Anticommutation bounds for the Kitaev–Ising model on a 10-site fragment of the square lattice

With Pauli matrices X, Y, Z on 10 sites, H is the sum of
ZᵢZⱼ + 4XᵢXⱼ on i–j = 1–3, 2–7, 4–5, 6–10, 8–9
ZᵢZⱼ + 4YᵢYⱼ on i–j = 4–8, 5–6, 9–10
5ZᵢZⱼ on i–j = 3–4, 5–9, 6–7
Bound its lowest eigenvalue E₀.

Bounds, including those on the stars' eigenvalues, are rounded outwards (lower ones down, upper ones up). Percentages come from the printed bounds.

The 19 terms alone give E₀ ≥ −8×1 − 8×4 − 3×5 = −55. If strings P anticommute in pairs, (Σ cP)² = Σ c². Split H into such groups, and add up their minima:
  4X₄X₅ + 4Y₄Y₈ + 5Z₃Z₄ ≥ −√57
  4X₆X₁₀ + 4Y₅Y₆ + 5Z₆Z₇ ≥ −√57
  4X₈X₉ + 4Y₉Y₁₀ + 5Z₅Z₉ ≥ −√57
  the 10 terms left, one by one, ≥ −16
So E₀ ≥ −8×1 − 2×4 − 3×√57 ≥ −38.650.

Halving some terms between two groups does better:
  4X₁X₃ + 2.5Z₃Z₄ ≥ −√22.25
  4X₂X₇ + 2.5Z₆Z₇ ≥ −√22.25
  4X₄X₅ + 4Y₄Y₈ + 2.5Z₃Z₄ ≥ −√38.25
  4X₆X₁₀ + 4Y₅Y₆ + 2.5Z₆Z₇ ≥ −√38.25
  4X₈X₉ + 4Y₉Y₁₀ + 5Z₅Z₉ ≥ −√57
  the 8 terms left, one by one, ≥ −8
So E₀ ≥ −8×1 − 2×√22.25 − 2×√38.25 − √57 ≥ −37.354.

Or split H into stars, each with half of each of one site's bonds. Their lowest eigenvalues are at least −2.5 for {1,2}, −3.702 for {3,7}, −4.624 for {4,5,6,9} and −3.373 for {8,10}, so E₀ ≥ −37.646.

From above, take a stabilizer state with Z₁Z₃ = X₁X₃ = Z₂Z₇ = X₂X₇ = Z₄Z₅ = X₄X₅ = Z₆Z₁₀ = X₆X₁₀ = Z₈Z₉ = X₈X₉ = −1. The other 9 terms average 0, as each anticommutes with one of these (Z₄Z₈ with X₄X₅, Y₄Y₈ with Z₄Z₅, Z₅Z₆ with X₄X₅, Y₅Y₆ with Z₄Z₅, Z₉Z₁₀ with X₆X₁₀, Y₉Y₁₀ with Z₆Z₁₀, Z₃Z₄ with X₁X₃, Z₅Z₉ with X₄X₅, …). So E₀ ≤ −5×4 − 5×1 = −25.

Diagonalization certifies −33.81789 ≤ E₀ ≤ −33.81788. Relative to that upper bound, the groups are 10% off, the stars 11% and the stabilizer state 26%. A moment bound minimizes ⟨H⟩ requiring only ⟨O†O⟩ ≥ 0, for O in the span of 1 and:
  the 30 single Paulis (79 moments after symmetry): no gain over −55
  the 19 terms, knowing only which anticommute (Lovász): E₀ ≥ −35.957, 6.3% off
  the terms, with their true products (156 moments): E₀ ≥ −35.777, 5.8% off
  + all strings on a site or bond (542 moments, 0.1 s): E₀ ≥ −34.397, 1.7% off
  + products of touching terms (913 moments, 0.4 s): E₀ ≥ −33.865, 0.14% off
  + products of any two terms (2683 moments, 7 s): E₀ ≥ −33.8179, <0.001% off

Uncertified means of each type of term:
term | Lovász | last relaxation | a ground state
ZZ on 1–3, 2–7, 4–5, … | −0.884 | −0.766 | −0.766
XX | −0.682 | −0.670 | −0.670
ZZ on 4–8, 5–6, 9–10 | −0.806 | −0.610 | −0.610
YY | −0.583 | −0.546 | −0.546
ZZ on 3–4, 5–9, 6–7 | −0.566 | −0.548 | −0.548